A parabolic quantum dot with Rashba coupling in a magnetic field

An electron in the continuum plane has H = ½π² + 18r² + (σ_xπ_y − σ_yπ_x) − 0.1σ_z, with π = p + 1.75(−y, x) for a field B = 3.5, Pauli matrices σ and ħ = m = e = 1. Enclose E, the second level with J = L_z + σ_z/2 = 3/2.

Bounds, including intermediate ones, are rounded outwards (lower ones down, upper ones up). Relative gaps and percentages come from the printed numbers.

The Fock–Darwin frequencies are Ω = √(36 + 3.0625) = 6.25 and Ω ± B/2 = 8 and 4.5. With n₊ and n₋ circular quanta, L_z = n₊ − n₋ and the energy is 6.25 + 8n₊ + 4.5n₋ − 0.1σ_z. The coupling raises n₊ while turning ↑ to ↓, with the squared element (1·8)²(n₊ + 1)/6.25 = 10.24(n₊ + 1), and raises n₋ while turning ↓ to ↑, with 3.24(n₋ + 1). The sector is a chain with energies aᵢ and bonds bᵢ from i to i + 1:
i | n₊, n₋, spin | aᵢ | bᵢ²
0 | 1, 0, ↑ | 14.15 | 20.48
1 | 2, 0, ↓ | 22.35 | 3.24
2 | 2, 1, ↑ | 26.65 | 30.72
3 | 3, 1, ↓ | 34.85 | 6.48
4 | 3, 2, ↑ | 39.15 | 40.96
5 | 4, 2, ↓ | 47.35 | 9.72
6 | 4, 3, ↑ | 51.65 | 51.2
7 | 5, 3, ↓ | 59.85 | 12.96

Cutting the chain gives upper bounds. For lower bounds, Cauchy–Schwarz trades each bond b of the tail for shifts −w and −b²/w of its two sites. If the tail then stays above ε, there are at most as many levels below ε as negative pivots dᵢ = aᵢ − ε − bᵢ²/dᵢ₊₁.

Keep 3 sites, with w alternating between 2.7 and 0.47 from b₂ on. Site 3 becomes 34.85 − 0.47 − 30.72/2.7 ≥ 23.00, and site 4 becomes 39.15 − 2.7 − 6.48/0.47 ≥ 22.66. Every two sites these rise by 8.7 and 5.6. At ε = 22.52:
  d₂ = 4.13 − 2.7 ≈ 1.43
  d₁ = −0.17 − 3.24/1.43 ≈ −2.4357
  d₀ = −8.37 + 20.48/2.4357 ≈ 0.038
With one negative pivot, E ≥ 22.52. The plain cut at ε = 23.51 has
  d₂ = 3.14
  d₁ = −1.16 − 3.24/3.14 ≈ −2.1918
  d₀ = −9.36 + 20.48/2.1918 ≈ −0.016
With two negative pivots, E ≤ 23.51.

Keep 6 sites, with w alternating between 0.36 and 1.4 from b₅ on. Site 6 becomes 51.65 − 1.4 − 9.72/0.36 ≥ 23.250000, and site 7 becomes 59.85 − 0.36 − 51.2/1.4 ≥ 22.918571. Every two sites these rise by 3.5 and 5.2. At ε = 22.580556:
  d₅ = 24.769444 − 0.36 ≈ 24.40944
  d₄ = 16.569444 − 40.96/24.40944 ≈ 14.891405
  d₃ = 12.269444 − 6.48/14.891405 ≈ 11.83429366
  d₂ = 4.069444 − 30.72/11.83429366 ≈ 1.47359833
  d₁ = −0.230556 − 3.24/1.47359833 ≈ −2.4292556
  d₀ = −8.430556 + 20.48/2.4292556 ≈ 0.000010
With one negative pivot, E ≥ 22.580556. The plain cut at ε = 22.580632 has
  d₅ = 24.769368
  d₄ = 16.569368 − 40.96/24.769368 ≈ 14.915712566
  d₃ = 12.269368 − 6.48/14.915712566 ≈ 11.8349268044
  d₂ = 4.069368 − 30.72/11.8349268044 ≈ 1.47366119862
  d₁ = −0.230632 − 3.24/1.47366119862 ≈ −2.4292377603
  d₀ = −8.430632 + 20.48/2.4292377603 ≈ −0.0000040
With two negative pivots, E ≤ 22.580632.

In exact arithmetic, with gaps relative to the oscillator energy 6.25:
sites | first w | lower | upper | relative gap | seconds
2 | 2.6 | 22.2 | 24.4 | 0.35 | 0.04
3 | 2.7 | 22.52 | 23.51 | 0.16 | 0.05
4 | 0.44 | 22.580 | 22.625 | 0.0072 | 0.05
5 | 1.7 | 22.5804 | 22.5852 | 7.7e-4 | 0.04
6 | 0.36 | 22.580556 | 22.580632 | 1.2e-5 | 0.04
8 | 0.33 | 22.580558820 | 22.580558854 | 5.4e-9 | 0.04

The eigenstate's weights on sites 0 to 5 are about 0.0924, 0.3207, 0.4786, 0.1049, 0.0031 and 2.1e-4 (uncertified). They give ⟨σ_z⟩ ≈ 0.148. Second-order perturbation theory from site 1 gives 22.35 + 20.48/8.2 − 3.24/4.3 ≈ 24.094, which is above the best upper bound by 24% of 6.25.

The lowest level at six values of J:
J | without the coupling | lower | upper
3/2 | 14.15 | 12.10237 | 12.10238
1/2 | 6.15 | 5.02138 | 5.02139
−1/2 | 6.35 | 5.59020 | 5.59021
−3/2 | 10.85 | 9.51705 | 9.51706
−5/2 | 15.35 | 13.53650 | 13.53651
−7/2 | 19.85 | 17.61414 | 17.61415
Of these, J = 1/2 is the lowest. Any other J has n₊ ≥ 2 or n₋ ≥ 4, so its quanta carry at least 16. Completing squares with a share 0.3 of that energy absorbs the coupling, and leaves at least 6.25 + 0.7·16 + min(−0.1 − 1.28/0.3, 0.1 − 0.72/0.3) ≥ 13.083, so J = 1/2 is the ground state.